Nine spin-polarized fermions on Haldane's sphere at 2l = 23 with dipolar repulsion

N = 9 spin-polarized fermions share the 24 orbitals of one Landau level on a sphere, a finite shell with l = 23/2. That is one flux quantum below the value 2l = 3 N − 3 of Laughlin's ν = 1/3 state. With n_m the number of pairs of angular momentum 2l − m (m odd), and Haldane's pseudopotentials V_m as coefficients,
H = 2.4589 n₁ + 0.3287 n₃ + 0.1543 n₅ + 0.0978 n₇ + 0.0716 n₉ + 0.057 n₁₁ + 0.0481 n₁₃ + 0.0424 n₁₅ + 0.0386 n₁₇ + 0.0362 n₁₉ + 0.0348 n₂₁ + 0.0342 n₂₃.
These are the rounded values for 10/r³ in the n = 0 Landau level, with r the chord in magnetic lengths ℓ and radius √(23/2). There is no neutralizing background. Bound the ground-state energy E.

Bounds are rounded outwards (lower ones down, upper ones up), and the certificate's constant down. Gaps come from the printed numbers, and the shares of the excess are rounded to sum to 100%.

The 12 numbers n_m ≥ 0 sum to 36. Spread evenly over the pair states they give 18.17, the mean energy of all 1,307,504 states. The occupations 100000111110000000011100 of the L_z orbitals give E ≤ 10.92. An unrestricted determinant (0.1 s) gives E ≤ 9.22. The best vector in 30,441 occupation states (1 s) gives E ≤ 6.48. Gaps to the best upper bound are given as shares of the 11.69 gained below that mean.

Minimizing ⟨H⟩ over mean n_m, under conditions that every state obeys, bounds E from below. The rank-k density multipole has the square G_k = 9 + 2 Σ R_k(m) n_m ≥ 0, where the 6j symbol in R_k(m) = 24(−1)^m{23/2 23/2 23−m; 23/2 23/2 k} makes it a polynomial in x = (23 − m)(24 − m)/287.5 − 1: R₁ = x, R₂ = (1725 x² + 6 x − 575)/1144.
With G₁ alone, the minimum 3.20 has n₇ ≈ 24.13 and n₉ ≈ 11.87, where R₁ ≈ −0.054, −0.270 and G₁ = 0. Dually, with rounded multipliers, every V_m ≥ 0.1043 + 0.1215 R₁, and Σ R_k n_m ≥ −4.5, so E ≥ 36·0.1043 − 4.5·0.1215 ≥ 3.20.
With G₁ and G₂ alone, the minimum 4.21 has n₅ ≈ 21.51, n₇ ≈ 6.25 and n₂₃ ≈ 8.24, where R₂ ≈ −0.447, −0.499, 1.000 and G₁ = G₂ = 0. Dually, again with rounded multipliers, every V_m ≥ 0.1550 + 0.2128 R₁ + 0.0919 R₂, so E ≥ 36·0.1550 − 4.5·0.3047 ≥ 4.20.
With G₁, …, G₃ alone, the minimum 4.99 has n₃ ≈ 5.95, n₅ ≈ 15.54, n₁₃ ≈ 5.22 and n₁₅ ≈ 9.29, where R₃ ≈ −0.453, −0.279, 0.345, 0.079 and G₁ = G₂ = G₃ = 0.
With G₁, …, G₈ alone, the minimum 5.00 has n₃ ≈ 6.04, n₅ ≈ 15.31, n₁₁ ≈ 1.10, n₁₃ ≈ 3.56 and n₁₅ ≈ 9.99, where R₇ ≈ 0.262, −0.310, −0.086, −0.334, −0.005 and G₁ = G₂ = G₃ = G₇ = 0.
Each row gives the bound, and the multipole that its minimum violates most, both from unrounded n_m.
conditions | E ≥ | gap | worst multipole | time
G_k, k ≤ 1 | 3.20 | 28% | G₂ = −24 | <1 ms
G_k, k ≤ 2 | 4.21 | 19% | G₇ = −20 | <1 ms
G_k, k ≤ 3 | 4.99 | 13% | G₁₂ = −3.1 | 2 ms
G_k, k ≤ 4 | 4.99 | 13% | G₁₂ = −3.1 | 2 ms
G_k, k ≤ 5 | 4.99 | 13% | G₁₂ = −3.1 | 2 ms
G_k, k ≤ 6 | 4.99 | 13% | G₁₂ = −3.1 | 2 ms
G_k, k ≤ 8 | 5.00 | 13% | G₁₂ = −3.3 | 3 ms
G_k, k ≤ 10 | 5.00 | 13% | G₁₂ = −3.3 | 3 ms
G_k, k ≤ 12 | 5.01 | 13% | G₁₃ = −1.9 | 5 ms
G_k, k ≤ 16 | 5.03 | 12% | all ≥ 0 | 10 ms

A rounded certificate for the full linear program subtracts
0.206 G₁ + 0.143 G₂ + 0.054 G₃ + 0.011 G₁₂ + 0.009 G₁₃ + 0.005 G₁₄
from H, leaving the constant −3.8520 and pair energies ≥ 0.2463. So E ≥ 36·0.2463 − 3.8520 ≥ 5.01. The best trial state's excess of 1.47 over that sits, by unrounded values, in n₁ (67%), G₃ (9%), G₂ (7%) and n₉ (4%), with the other 13% in smaller terms. The unrounded certificate, which isn't printed, proves the stronger 5.03.

For cubic O, O†O + OO† has no three-body part, so it constrains the n_m too. Its positivity for O = a†a†a† (T1: 30 blocks up to 4×4, 50 ms) gives 5.07 (gap 12%). Adding O = a†a†a (T2: 34 blocks up to 12×12, 0.2 s) gives 5.32 (gap 9.9%). In all, 5.32 ≤ E ≤ 6.48, with the lower bound from the run with T2, whose own certificate isn't printed.

The mean n_m for m ≤ 19 at each optimum, and the structure factor from all the unrounded n_m (uncertified):
m | x | spread evenly | linear program | + T1, T2 | best trial
1 | 0.76 | 5.87 | 0 | 0.00 | 0.55
3 | 0.46 | 5.35 | 6.36 | 9.40 | 9.17
5 | 0.19 | 4.83 | 14.30 | 7.09 | 5.71
7 | −0.05 | 4.30 | 0.79 | 3.47 | 3.82
9 | −0.27 | 3.78 | 0 | 2.36 | 3.66
11 | −0.46 | 3.26 | 1.03 | 3.06 | 3.56
13 | −0.62 | 2.74 | 5.05 | 3.75 | 3.17
15 | −0.75 | 2.22 | 6.86 | 3.31 | 2.52
17 | −0.85 | 1.70 | 1.60 | 2.19 | 1.82
19 | −0.93 | 1.17 | 0 | 1.02 | 1.21
G_k/9 for k = 1, …, 12, linear program: 0, 0, 0, 0.36, 3.11, 0.99, 0.13, 1.06, 0.88, 1.46, 0.92, 0.
+ T1, T2: 0.00, 0.05, 0.17, 0.57, 1.92, 1.43, 1.12, 0.94, 0.73, 0.57, 0.46, 0.39.
Best trial: 0.02, 0.08, 0.28, 0.74, 1.42, 1.52, 1.20, 0.89, 0.66, 0.52, 0.45, 0.44.

Adding ⟨H⟩ ≤ 6.49 (just above the upper bound) and extremizing each quantity proves that every ground state has ⟨n₁⟩ ≤ 0.65, 7.42 ≤ ⟨n₃⟩ ≤ 12.27, 7.10 ≤ ⟨G₆⟩ ≤ 26.18 and G₁ ≤ 2.37. As L(L + 1) = 143.75 G₁, its angular momentum is L ≤ 35/2, out of a possible 135/2.